One electron in HeH₂³⁺, with neighbouring nuclei 0.8 bohr apart

Nuclei of charges 2, 1 and 1 are fixed at the corners of an equilateral triangle of side 0.8 bohr. In atomic units and in the continuum, an electron has h = −∇²/2 − Σ Zₖ/rₖ. Bound its lowest level E.

Final and intermediate bounds are rounded outwards (lower ones down, upper ones up), with their coefficients and those of P rounded in the safe direction. Gaps come from the printed bounds.

1. The united atom. With kinetic shares 1/2, 1/4, 1/4, h is an average of atoms of charge 4, so E ≥ −4²/2 = −8.

2. One function on each nucleus. With K = (κ² − ∇²)/2, each 1/rₖ is K/κ on e^(−κrₖ) and at most K/(2κ) on its K-orthogonal complement (Coulomb Sturmians). In K's inner product their normalized overlap is S = (1 + κd)e^(−κd) at distance d. So h's nth level is at least −κ²/2 if Σ Zₖ + λₙ ≤ 2κ, where λₙ is the nth largest eigenvalue of SₖₗZₗ.
At κ = 3.16, S is at most 0.2816 (d = 0.8), and λ₁ is at most the largest row sum with the weights 1, 0.55, 0.55:
nucleus 1: 2 + 1.1·0.2816 ≤ 2.310
nuclei 2 and 3: 1 + (2.55·0.2816)/0.55 ≤ 2.306
As 4 + 2.310 ≤ 2·3.16, E ≥ −3.16²/2 ≥ −4.993.

3. Sharing between pairs of nuclei. Take a charge 1 from each end of 1–2, 1–3, and share the kinetic energy in proportion to charge. That makes h an average of diatomics h′ with charges 2 and 2. Let R be a diatomic's length, and r₁ and r₂ the distances to its ends. Put ξ = (r₁ + r₂)/R, η = (r₂ − r₁)/R, x = η² and ψ = (ξ + c)^σ·e^(−pξ)P(x), with σ = 4R/(2p) − 1. Then h′ψ/ψ + 2p²/R² = (GP/P − f)/(2r₁r₂), where y = 1/(ξ + c),
f = σ[2pc + σ + 1 − 2(p(c² − 1) + cσ)y + (σ − 1)(c² − 1)y²] and GP = (1 − x)(p²P − 2P′ − 4xP″) + 4xP′.
By Barta's inequality, P > 0 and GP ≥ P·max f prove that h′ is at least −2p²/R². P comes from the power series, and a polynomial is nonnegative on [0, 1] if its coefficients' running sums are.
R = 0.8, p = 1.25: σ = 3.2/2.5 − 1 = 0.28, and c = 0.9 gives f ≤ 0.989 − 0.008y + 0.039y² ≤ 0.996 for 0 < y ≤ 1/1.9. P = 1 + 0.283x + 0.024x² has GP − 0.996P = 0.0005 + 0.0078195x + 0.0514085x² − 0.0375x³, with running sums 0.0005, 0.0083195, 0.059728, 0.022228. So h′ ≥ −2·1.25²/0.8² ≥ −4.883.
Hence E ≥ −4.883.

4. A trial state. Put (3 + 3s + s²)e^(−s) at the centre of charge, with s = 4r. Its kinetic energy is (3/22)·4², and its potential is 4·v(s), with v = 1/s − (1/s + 148/99 + 98s/99 + 4s²/11 + 2s³/27 + 2s⁴/297)e^(−2s).
Charge 2 at distance 0.8√(3/16): s ≤ 1.3857 and v ≥ 0.43954.
Charge 2 at distance 0.8√(7/16): s ≤ 2.1167 and v ≥ 0.37773.
So E ≤ (3/22)·4² − 4·(2·0.43954 + 2·0.37773) ≤ −4.356.

Result: −4.883 ≤ E ≤ −4.356. Relative to the trial state's total binding, 4.356, the gaps are 83.7% (united atom), 14.6% (Sturmians) and 12.1% (pairs of nuclei). A Gaussian basis gives −4.561 (uncertified), 0.322 above the lower bound and 0.205 below the upper. The nuclei repel by 5/0.8 = 6.25, so the total is at least 1.367, above the −2 of separated nuclei.

Second case. Nuclei of charges 2, 1 and 1 are fixed at the corners of an equilateral triangle of side 1.2 bohr.

1. The united atom. As in the last case.

2. One function on each nucleus.
At κ = 3.04, S is at most 0.1211 (d = 1.2), and λ₁ is at most the largest row sum with the weights 1, 0.26, 0.26:
nucleus 1: 2 + 0.52·0.1211 ≤ 2.063
nuclei 2 and 3: 1 + (2.26·0.1211)/0.26 ≤ 2.053
As 4 + 2.063 ≤ 2·3.04, E ≥ −3.04²/2 ≥ −4.621.

3. Sharing between pairs of nuclei. Take a charge 1 from each end of 1–2, 1–3, and share the kinetic energy in proportion to charge. That makes h an average of diatomics h′ with charges 2 and 2.
R = 1.2, p = 1.72: σ = 4.8/3.44 − 1 ≈ 0.39535, and c = 0.9 gives f ≤ 1.776 − 0.022y + 0.046y² ≤ 1.778 for 0 < y ≤ 1/1.9. P = 1 + 0.59x + 0.1x² has GP − 1.778P = 0.0004 + 0.078036x + 0.372584x² − 0.29584x³, with running sums 0.0004, 0.078436, 0.45102, 0.15518. So h′ ≥ −2·1.72²/1.2² ≥ −4.109.
Hence E ≥ −4.109.

4. A ball around each nucleus. For any vector field F, −∇² ≥ div F − F². Take F outward, of size Z(1 − x²) with x = r/a, in disjoint balls of radius a, and zero outside. In a ball that leaves the potential −W, with W ≤ Z²(1 − x²)²/2 + 2Zx/a + Σ Zₖ/(dₖ − ax), summed over the other nuclei at distances dₖ. That sum is convex, so it lies below its chord. The resulting quartic is convex for x ≥ 0.6, and below that x² − x⁴/2 ≥ 0.82x². Outside the balls the attraction is harmonic, so it peaks on a surface, where it's below W. Hence E ≥ −max W.
Nucleus 1, a = 0.72: the chord runs from 2/1.2 ≤ 1.667 to 2/0.48 ≤ 4.167, so
W ≤ 3.667 + 8.056x − 4x² + 2x⁴ ≤ max(3.667 + 0.6·8.056 − 0.36·3.28, 9.723) = 9.723.
Nuclei 2 and 3, a = 0.48: the chord runs from 3/1.2 = 2.5 to 3/0.72 ≤ 4.167, so
W ≤ 3 + 5.834x − x² + x⁴/2 ≤ max(3 + 0.6·5.834 − 0.36·0.82, 8.334) = 8.334.
So E ≥ −9.723.

5. A trial state. Put e^(−s) at nucleus 1, with s = 2.1r. Its kinetic energy is (1/2)·2.1², and its potential is 2.1·v(s), with v = 1/s − (1/s + 1)e^(−2s).
Charge 2 at the centre: v = 1.
Charge 2 at distance 1.2: s = 2.52 and v ≥ 0.38778.
So E ≤ (1/2)·2.1² − 2.1·(2 + 2·0.38778) ≤ −3.623.

Result: −4.109 ≤ E ≤ −3.623. Relative to the trial state's total binding, 3.623, the gaps are 121% (united atom), 27.5% (Sturmians), 13.4% (pairs of nuclei) and 168% (balls). A Gaussian basis gives −3.781 (uncertified). The nuclei repel by 5/1.2 ≥ 4.166, so the total is at least 0.057, above the −2 of separated nuclei.

Third case. Nuclei of charges 2, 1 and 1 are fixed at the corners of an equilateral triangle of side 3 bohr.

1. The united atom. As in the last case.

2. A ball around each nucleus.
Nucleus 1, a = 1.8: the chord runs from 2/3 ≤ 0.6667 to 2/1.2 ≤ 1.667, so
W ≤ 2.6667 + 3.223x − 4x² + 2x⁴ ≤ max(2.6667 + 3.223²/(4·3.28), 3.8897) ≤ 3.890.
Nuclei 2 and 3, a = 1.2: the chord runs from 3/3 = 1 to 3/1.8 ≤ 1.667, so
W ≤ 1.5 + 2.334x − x² + x⁴/2 ≤ max(1.5 + 0.6·2.334 − 0.36·0.82, 3.334) = 3.334.
So E ≥ −3.89.

3. A trial state. Put e^(−s) at nucleus 1, with s = 2r. Its kinetic energy is (1/2)·2², and its potential is 2·v(s), with v = 1/s − (1/s + 1)e^(−2s).
Charge 2 at the centre: v = 1.
Charge 2 at distance 3: s = 6 and v ≥ 0.16665.
So E ≤ (1/2)·2² − 2·(2 + 2·0.16665) ≤ −2.666.

Result: −3.89 ≤ E ≤ −2.666. Relative to the trial state's total binding, 2.666, the gaps are 200% (united atom) and 45.9% (balls). The nuclei repel by 5/3 ≥ 1.666, so the total is at least −2.224, which doesn't exclude binding below −2.